Is the CCSD density matrix that of any state? H₃GeBH₂ with B–H at 2 Å, (6e, 7o)

The model geometry is Cs, with these bond lengths in Å: B–Ge 2.06; B–H1, B–H2 1.20; Ge–H3 1.55; Ge–H4, Ge–H5 1.54. Angles: H3–Ge–B 108°, H4–Ge–B 114°, H1–B–Ge 121°. Dihedrals: H3–Ge–B–H1 −89°, H4–Ge–B–H1 29°, H5–Ge–B–H1 153°. From there B–H1 and B–H2 are set to 2 Å, the pieces moving rigidly. H is the Coulomb Hamiltonian of 6 electrons in the 7 natural orbitals of a ¹A′ CASSCF/cc-pVDZ solution, with 18 inner orbitals (13 a′, 5 a″) kept full. This finite model is defined by its integrals in double precision, and its lower bounds say nothing about the continuum.

Orbitals (Cs labels; main atomic weights):
1 (a′): σ(B–Ge); B 2s 40%, Ge 4p 33%
2 (a′): σ(B–H); H1/H2 1s 46%, B 2p 30%
3 (a″): σ(B–H); H1/H2 1s 59%, B 2p 41%
4 (a′): σ*(B–H); H1/H2 1s 54%, B 2s 24%
5 (a″): σ*(B–H); B 2p 57%, H1/H2 1s 42%
6 (a′): mixed; B 2p 60%, Ge 4p 8%, non-valence 21%
7 (a′): σ*(B–Ge); B 2p 33%, Ge 4p 26%, Ge 4s 16%, non-valence 11%

The determinant Φ with occupations |2220000⟩ lies at −2102.6668 hartree. E is H's lowest singlet eigenvalue, in millihartree (mEh) from there, and −E will be called the correlation energy. Which positivity conditions do the CCSD moments break, and does that take the CCSD energy below E?

Energy bounds are rounded outwards (lower ones down, upper ones up), and the Hartree–Fock, MP2, CCSD and CCSD(T) energies towards E. The bounds' gaps, and the percentages that follow, come from the printed numbers.

⟨H⟩ is linear in the one- and two-electron density matrices (the moments), so its minimum under conditions that every state obeys is a lower bound, here certified in interval arithmetic. The minimizing moments are called the optimum. With annihilators a, occupations n = a†a and their total N, ⟨B†B⟩ ≥ 0 for any linear combination B of monomials aa (D), a†a† (Q) or a†a (G). For aaa (T1) or a†aa (T2), the three-electron terms cancel in ⟨B†B + BB†⟩ ≥ 0. The moments are spin-invariant, and obey the sum rules ⟨X(N − 6)⟩ = ⟨XS_z⟩ = 0 for X = 1 or a†a.

Full CI (260 ¹A′ functions) gives a state Ψ with the leading weights |2220000⟩ 0.860, |2111100⟩ 0.052, |2022000⟩ 0.023, |2202000⟩ 0.022, |2200200⟩ 0.015, |0220020⟩ 0.0074. Ψ proves E ≤ −104.237 and is numerically exact, so a lower bound's gap to that is its own slack. MP2, CCSD (iterated from the CISD amplitudes) and CCSD(T) are floating-point values for the same H, on the restricted Hartree–Fock solution that Φ relaxes to. Its HOMO–LUMO gap is 0.49 hartree. In mEh from Φ, it lies at −0.143, MP2 at −62.500, CCSD at −102.905 and CCSD(T) at −103.787.

The CCSD moments are symmetrized matrix elements between its left (Λ) and right states. They obey the sum rules and give its energy, but since the two states differ, squares need not be positive. Like the optima, they are uncertified. In this selection, n with no arrow counts both spins, and S is an orbital's spin.
rounded mean of | Ψ | CCSD | DQG+T1+T2 | DQG
n₁ | 1.965 | 1.965 | 1.964 | 1.954
n₂ | 1.883 | 1.884 | 1.882 | 1.872
n₃ | 1.860 | 1.867 | 1.859 | 1.852
n₄ | 0.154 | 0.149 | 0.155 | 0.160
n₅ | 0.103 | 0.100 | 0.104 | 0.111
n₆ | 0.018 | 0.018 | 0.018 | 0.025
n₇ | 0.017 | 0.016 | 0.018 | 0.026
a†₄↑a†₄↓a₂↓a₂↑ | −0.149 | −0.149 | −0.151 | −0.164
a†₄↑a†₄↓a₃↓a₃↑ | −0.144 | −0.139 | −0.143 | −0.153
a†₅↑a†₅↓a₃↓a₃↑ | −0.125 | −0.124 | −0.126 | −0.135
S₂·S₃ | −0.040 | −0.041 | −0.040 | −0.038
S₄·S₅ | −0.040 | −0.041 | −0.040 | −0.036

An eigenvalue is the least value of a condition's mean square over B with coefficients of norm 1. For the CCSD moments:
condition | eigenvalue | its operator B
D | −0.00054 | 0.96 a₅↓a₅↑ − 0.18 a₆↓a₆↑ − 0.13 a₇↓a₇↑ + 0.12 a₃↓a₃↑ + …
Q | −0.00040 | 0.97 a†₂↑a†₂↓ + 0.15 a†₄↑a†₄↓ − 0.10 a†₁↑a†₁↓ + …
G | −0.00063 | 0.67 a†₂↑a₅↑ + 0.67 a†₂↓a₅↓ − 0.18 a†₃↑a₄↑ − 0.18 a†₃↓a₄↓ − 0.10 a†₄↑a₃↑ + …
T1 | −0.00006 | 0.78 a₆↑a₁↓a₁↑ − 0.35 a₇↑a₁↓a₁↑ − 0.33 a₆↑a₂↑a₁↓ + 0.33 a₆↑a₂↓a₁↑ − 0.15 a₇↑a₂↓a₁↑ + …
T2 | −0.0012 | 0.46 n₅↓a₄↑ + 0.38 n₄↓a₄↑ − 0.27 a†₃↑a₅↑a₂↑ + 0.26 n₅↑a₄↑ − 0.23 a†₃↓a₅↑a₂↓ + …

CCSD violates D, for example on orbitals 2, 3 [σ(B–H)], 4, 5 [σ*(B–H)] and 7 [σ*(B–Ge)]. Take B₁ = a₃↑a₂↑, B₂ = a₇↑a₅↑ and B₃ = a₅↑a₄↑.
rounded mean of | Ψ | CCSD
B₁†B₁ = n₂↑n₃↑ | 0.875212 | 0.875750
B₂†B₂ = n₅↑n₇↑ | 0.000629 | 0.000160
B₃†B₃ = n₄↑n₅↑ | 0.003992 | 0.000069
B₁†B₂ = a†₂↑a†₃↑a₇↑a₅↑ | 0.002649 | 0.002622
B₁†B₃ = a†₂↑a†₃↑a₅↑a₄↑ | 0.007253 | 0.005610
B₂†B₃ = −n₅↑a†₇↑a₄↑ | −0.000085 | −0.000068
For B = B₁ − 50B₂ − 96B₃, the last column gives ⟨B†B⟩ = 0.875750 + 2500×0.000160 + 9216×0.000069 − 100×0.002622 − 192×0.005610 − 9600×0.000068 = −0.080466, against 36.764508 in Ψ.

CCSD violates Q, for example on orbitals 2 [σ(B–H)] and 4, 5 [σ*(B–H)]. Take B₁ = a†₅↑a†₅↓, B₂ = a†₄↑a†₄↓ and B₃ = a†₂↑a†₂↓.
rounded mean of | Ψ | CCSD
B₁†B₁ = (1−n₅↑)(1−n₅↓) = 1 − n₅↑ − n₅↓ + n₅↑n₅↓ | 0.92064 | 0.92131
B₂†B₂ = (1−n₄↑)(1−n₄↓) = 1 − n₄↑ − n₄↓ + n₄↑n₄↓ | 0.89487 | 0.89707
B₃†B₃ = (1−n₂↑)(1−n₂↓) = 1 − n₂↑ − n₂↓ + n₂↑n₂↓ | 0.03063 | 0.02907
B₁†B₂ = a₅↓a₅↑a†₄↑a†₄↓ = a†₄↑a†₄↓a₅↓a₅↑ | 0.02776 | 0.02930
B₁†B₃ = a₅↓a₅↑a†₂↑a†₂↓ = a†₂↑a†₂↓a₅↓a₅↑ | −0.06373 | −0.06758
B₂†B₃ = a₄↓a₄↑a†₂↑a†₂↓ = a†₂↑a†₂↓a₄↓a₄↑ | −0.14941 | −0.14931
For B = 2B₁ + 5B₂ + 30B₃, the last column gives ⟨B†B⟩ = 4×0.92131 + 25×0.89707 + 900×0.02907 + 20×0.02930 − 120×0.06758 − 300×0.14931 = −0.04161, against 1.70591 in Ψ.

CCSD violates G, for example on orbitals 2, 3 [σ(B–H)] and 4, 5 [σ*(B–H)]. Take B₁ = a†₅↑a₂↓, B₂ = a†₄↑a₃↓ and B₃ = a†₂↑a₅↓.
rounded mean of | Ψ | CCSD
B₁†B₁ = n₂↓(1−n₅↑) = n₂↓ − n₂↓n₅↑ | 0.9113 | 0.9113
B₂†B₂ = n₃↓(1−n₄↑) = n₃↓ − n₃↓n₄↑ | 0.8934 | 0.8954
B₃†B₃ = (1−n₂↑)n₅↓ = n₅↓ − n₂↑n₅↓ | 0.0215 | 0.0192
B₁†B₂ = a†₂↓a₅↑a†₄↑a₃↓ = −a†₂↓a†₄↑a₅↑a₃↓ | −0.0248 | −0.0259
B₁†B₃ = a†₂↓a₅↑a†₂↑a₅↓ = −a†₂↑a†₂↓a₅↓a₅↑ | 0.0637 | 0.0676
B₂†B₃ = a†₃↓a₄↑a†₂↑a₅↓ = −a†₂↑a†₃↓a₅↓a₄↑ | −0.1179 | −0.1163
For B = B₁ − 2B₂ − 15B₃, the last column gives ⟨B†B⟩ = 0.9113 + 4×0.8954 + 225×0.0192 + 4×0.0259 − 30×0.0676 − 60×0.1163 = −0.0895, against 0.4366 in Ψ.

CCSD violates T1, for example on orbitals 1 [σ(B–Ge)], 2 [σ(B–H)], 4 [σ*(B–H)], 6 [mixed] and 7 [σ*(B–Ge)]. Take B₁ = a₇↑a₆↑a₄↑, B₂ = a₆↑a₂↑a₁↑ and B₃ = a₇↑a₂↑a₁↑ (braces are anticommutators).
rounded mean of | Ψ | CCSD
{B₁†, B₁} = n₄↑n₆↑n₇↑ + (1−n₄↑)(1−n₆↑)(1−n₇↑) = 1 − n₄↑ − n₆↑ − n₇↑ + n₄↑n₆↑ + n₄↑n₇↑ + n₆↑n₇↑ | 0.906804 | 0.908810
{B₂†, B₂} = n₁↑n₂↑n₆↑ + (1−n₁↑)(1−n₂↑)(1−n₆↑) | 0.000896 | 0.000323
{B₃†, B₃} = n₁↑n₂↑n₇↑ + (1−n₁↑)(1−n₂↑)(1−n₇↑) | 0.000793 | 0.000189
{B₁†, B₂} = −[n₆↑ + (1−n₆↑)]a†₄↑a†₇↑a₂↑a₁↑ = −a†₄↑a†₇↑a₂↑a₁↑ | −0.017133 | −0.016547
{B₁†, B₃} = [n₇↑ + (1−n₇↑)]a†₄↑a†₆↑a₂↑a₁↑ = a†₄↑a†₆↑a₂↑a₁↑ | 0.007432 | 0.007170
{B₂†, B₃} = [n₁↑n₂↑ − (1−n₁↑)(1−n₂↑)]a†₆↑a₇↑ = −(1 − n₁↑ − n₂↑)a†₆↑a₇↑ | −0.000061 | −0.000065
For B = B₁ + 42B₂ − 19B₃, the last column gives ⟨B†B + BB†⟩ = 0.908810 + 1764×0.000323 + 361×0.000189 − 84×0.016547 − 38×0.007170 + 1596×0.000065 = −0.011857, against 1.149389 in Ψ.

The lower bounds L are:
conditions | L | gap over −E | seconds
DQ | −303.956 | 192% | 0.09
DQG | −114.620 | 10% | 0.2
DQG+T1 | −107.805 | 3.4% | 0.3
DQG+T1+T2 | −104.550 | 0.30% | 2.2
Each comes with an identity ⟨H⟩ − L = a sum of squares, which holds for any moments that obey the sum rules. Split by condition, the certificates found give, in mEh:
certificate | moments | D | Q | G | T1 | T2 | rounding | ⟨H⟩ − L
DQ | Ψ | 133.120 | 66.598 | – | – | – | 0.001 | 199.719
DQ | CCSD | 133.990 | 67.061 | – | – | – | 0.000 | 201.051
DQG | Ψ | 2.063 | 1.021 | 7.297 | – | – | 0.002 | 10.383
DQG | CCSD | 1.885 | 1.021 | 8.809 | – | – | 0.000 | 11.715
DQG+T1 | Ψ | 0.370 | 0.117 | 1.180 | 1.900 | – | 0.001 | 3.568
DQG+T1 | CCSD | 0.453 | 0.182 | 2.073 | 2.192 | – | 0.000 | 4.900
DQG+T1+T2 | Ψ | 0.008 | 0.008 | 0.094 | 0.002 | 0.200 | 0.001 | 0.313
DQG+T1+T2 | CCSD | 0.040 | 0.035 | 0.380 | 0.001 | 1.189 | 0.000 | 1.645

CCSD is at least 1.332 mEh above E (about 1.3% of −E), although no state has its moments. CCSD(T) is at least 0.450 mEh above E (about 0.43% of −E). MP2 is at least 41.737 mEh above E (about 40% of −E).